Zero-point energy of HNO with the exact kinetic energy

In HNO, let ρ₁ and ρ₂ be the vectors from the central N to H and O, in units of 1.063 and 1.197 Å, and θ the angle between them. Put uᵢ = 1/|ρᵢ|, zᵢ = 1 − uᵢ and d = cos θ + 0.323. With the commonest isotopes and the centre of mass removed, in cm⁻¹,

H = −14.8∇₁² − 0.7356∇₂² − (1.032∇₁ + 0.9166∇₂)² + V₁ + V₂ + (14.8u₁² + 0.7356u₂²)(2550d² + 360d³) + W,
V₁ = 127000z₁² − 62000z₁³ + 100000z₁⁶,
V₂ = 460000z₂² − 337000z₂³ + 2000000z₂⁶,
W = 72000z₁z₂ + 1300z₁u₁d − 49000z₂u₁d.

The potential was fitted to B3LYP/def2-TZVPP gradients near equilibrium, except for the sixth powers, which were added to keep each Vᵢ above most of its quadratic term. The rounded numbers define H. Bound the lowest of its levels E₀ ≤ E₁ ≤ … with zero angular momentum. All claims are about this model, not about experiment.

Bounds, including any figure marked "at least", are rounded outwards (lower ones down, upper ones up), and the coefficients of inequalities in the safe direction. Gaps and percentages come from the printed bounds.

Three steps lead to a solvable operator below H. The term with the sum of gradients is the central N atom's kinetic energy, which is nonnegative and is dropped. By Sturm's theorem V₁ ≥ 102000z₁² and V₂ ≥ 372000z₂². And completing squares, 72000z₁z₂ ≥ −12300z₁² − 106000z₂², 1300z₁u₁d ≥ −90.7z₁² − 315·14.8u₁²d² and −49000z₂u₁d ≥ −129000z₂² − 315·14.8u₁²d²; the bend on the other bond is lowered by the same 630d², to match.

At zero angular momentum ψ depends only on the lengths ρᵢ and on c = cos θ, and on ρ₁ρ₂ψ each −∇ᵢ² acts as −∂²/∂ρᵢ² + uᵢ²L², with L² = −∂_c(1 − c²)∂_c. What is left therefore separates, since both bonds see the same angular operator L² + 1920d² + 360d³. Its lowest levels λ are at least 40.58 and 121.8, as found in Legendre polynomials with the potential among high degrees replaced by its minimum.

Each bond is then a Kratzer problem k(−∂²/∂ρ² + λu²) + Dz², with levels D(1 − g/n²) for g = D/k and n = v + ½ + √(g + λ + ¼), v = 0, 1, …. For N–H, k = 14.8 and D = 102000 − 12300 − 90.7 = 89609.3, so g ≈ 6054.68 and the lowest has n − √g ≈ 0.761923 and an energy of at least 1729.44. For N–O, k = 0.7356 and D = 372000 − 106000 − 129000 = 137000, so g ≈ 186243 and the lowest has n − √g ≈ 0.547303 and an energy of at least 346.82. Adding the two bonds' energies at the same λ, for quanta (v₁, v₂, angular), gives E₀ ≥ 2076.26 from (0, 0, 0), E₁ ≥ 2706.57 from (0, 1, 0), E₂ ≥ 3284.03 from (0, 0, 1) and E₃ ≥ 3332.53 from (0, 2, 0) (200 ms).

That bound on E₀ is 907 under the best upper bound below, or 30% of E₀. In the best trial state below (uncertified), the central atom's kinetic energy accounts for 298 of it, the lowered stretching curves for 215 and the cross terms for 352; the other 42 is gained by relaxing the state.

Temple's inequality needs a bound on E₁ above E₀ ≈ 2983.6, and 2706.57 is below it. Call the separable operator H₀. The levels of H₀ + t(H − H₀) rise with t, so a lower bound at one t holds at all larger t, and for H. If at some t a level's Ritz value is under the known bound on the next, Lehmann's method bounds that level and all lower ones from below. Starting from the separable state (0, 1, 1), with 520 functions (29 s):

t | known | Ritz value of the level beneath, at this t | new bounds
0.16 | E₄ ≥ 3913.93 | 3829.0 | E₃ ≥ 3828.8
0.4 | E₃ ≥ 3828.8 | 3774.7 | E₂ ≥ 3769.4
0.5 | E₂ ≥ 3769.4 | 3695.7 | E₁ ≥ 3695.4

Now take ρ₁^89.9 exp(−89ρ₁) ρ₂^540.6 exp(−540ρ₂) (1 − cos θ)^29(1 + cos θ)^15 times a polynomial in ρ₁, ρ₂ and cos θ. All integrals are rational multiples of its norm (4.0 s). The Ritz energy ε is an upper bound, and with E₁ ≥ 3695.4 and the variance σ², Temple's lower bound is ε − σ²/(3695.4 − ε), provided that the denominator is positive.

degree | functions | ε | σ² | Temple's bound | gap/E₀
0 | 1 | 3035 | 161100 | 2790 | 8.2%
2 | 10 | 2989 | 25820 | 2952 | 1.2%
4 | 35 | 2984.1 | 3181 | 2979.5 | 0.15%
6 | 84 | 2983.67 | 553.2 | 2982.89 | 0.026%
8 | 165 | 2983.62 | 123.8 | 2983.44 | 0.0060%
10 | 286 | 2983.611 | 32.90 | 2983.563 | 0.0016%

So 2983.563 ≤ E₀ ≤ 2983.611 for HNO. The harmonic frequencies of this H are 2839.3, 1660.3 and 1566.2, and half their sum, 3032.9, is too high by at least 49. The best state has ⟨z₁⟩ = 0.0204, ⟨z₂⟩ = 0.00114 and ⟨d⟩ = −0.0048, uncertified.

Gaps and ratios use the printed bounds unless stated. Intermediate decimals and uncertified values are each rounded from full precision, but the half sum and the gain from relaxing use the printed ones. The final lower bound is the row of degree 10.